Temple and Schur bounds for Mn₄ as a butterfly

Site 1 is Mn³⁺ (s = 2); sites 2, 3, 4 are Mn⁴⁺ (s = 3/2). H = Σ J Sᵢ·Sⱼ over 5 bonds (model values, cm⁻¹):
J = 44 on 2–3
J = 40 on 2–4
J = 30 on 1–2
J = −10 on 1–3, 1–4
Bound E(S), the lowest energy of total spin S, and find the ground state's spin.

Bounds are rounded outwards (lower ones down, upper ones up), and the squared elements w and the terms of Schur's sum are rounded up. Errors and differences come from the printed numbers.

With S(…) summing spins, H is H₀ = −10 S₁·S(3,4) + 40 S(1,3,4)·S₂ plus V = −10 S₁·S₂ + 4 S₂·S₃. If S(3,4) and S(1,3,4) have spins a and b, H₀ has Kambe's levels ε = 5 a(a+1) − 25 b(b+1) + 20 S(S+1) − 45. Piece by piece,
  −10 S₁·S₂ ≥ −10×2×(3/2) = −30
  4 S₂·S₃ ≥ −4×(3/2)×(3/2 + 1) = −15
So V ≥ −30 − 15 = −45.

By Weyl, a sector's nth level is at least its nth ε − 45; ρ is this bound for n = 2. Its first Kambe state has ⟨H⟩ = η ≥ E, where each bond of V adds J × projection factors × the dot product of the groups it joins. V's squared elements w to other states follow from 6j symbols, and only nonzero ones are listed. Temple gives E ≥ η − Σw/(ρ − η) if η < ρ. The Schur complement gives E ≥ L if L < ρ and Σ w/(ε − 45 − L) ≤ η − L.

S = 7/2, 10 multiplets: (a, b) = (3, 5) at ε = −420, (2, 4) at −200, (3, 4) at −170, (1, 3) at −20, …
  η = −420 − 10×(2/5)×(−9) + 4×(3/10)×(−9) = −394.8, and ρ = −245.
  To (2, 4) at −200: w = 4²×77/80 = 15.4
  To (3, 4) at −170: w = (−2×10 − 4)²×77/200 = 221.76
  Temple: E ≥ −394.8 − 237.16/149.8 ≥ −396.39.
  Schur: L = −396.13 works, as 15.4/151.13 + 221.76/181.13 ≤ 0.102 + 1.225 = 1.327 ≤ 1.33.

S = 5/2, 12 multiplets: (a, b) = (2, 4) at ε = −340, (3, 4) at −310, (1, 3) at −160, (2, 3) at −140, …
  η = −340 − 10×(1/2)×(−15/2) + 4×(1/4)×(−15/2) = −310, and ρ = −355.
  To (3, 4) at −310: w = 4²×45/128 = 5.625
  To (1, 3) at −160: w = 4²×81/56 < 23.15
  To (2, 3) at −140: w = (−2×10 − 4)²×135/448 < 173.6
  To (3, 3) at −110: w = 4²×9/896 < 0.1608
  Temple fails, as η ≥ ρ.
  Schur: L = −355.13 works, as 5.625/0.13 + 23.15/150.13 + 173.6/170.13 + 0.1608/200.13 ≤ 43.27 + 0.155 + 1.021 + 0.001 = 44.447 ≤ 45.13.

Diagonalization certifies −395.82199 ≤ E(7/2) ≤ −395.82198. Errors from that upper end, relative to η − E ≈ −394.8 + 395.82198 = 1.02198, with Schur and Ritz keeping the lowest Kambe states exactly:
  Weyl: ≥ −465 (6769%)
  Temple: ≥ −396.39 (56%)
  1 state: ≥ −396.13 (30%), ≤ −394.8 (100%)
  2 states: ≥ −396.10 (27%), ≤ −394.87 (93%)
  3 states: ≥ −395.82281 (0.081%), ≤ −395.8149 (0.69%)
  5 states: ≥ −395.82268 (0.068%), ≤ −395.8159 (0.59%)
  9 states: ≥ −395.82199 (<0.01%), ≤ −395.82196 (<0.01%)

For other spins Weyl gives E(3/2) ≥ −305 from (1, 3), E(9/2) ≥ −285 from (3, 5), E(1/2) ≥ −225 from (0, 2), and no less for the rest. So S = 7/2 is lowest, by between −355.13 + 395.82198 = 40.69198 and −310 + 395.82199 = 85.82199 cm⁻¹.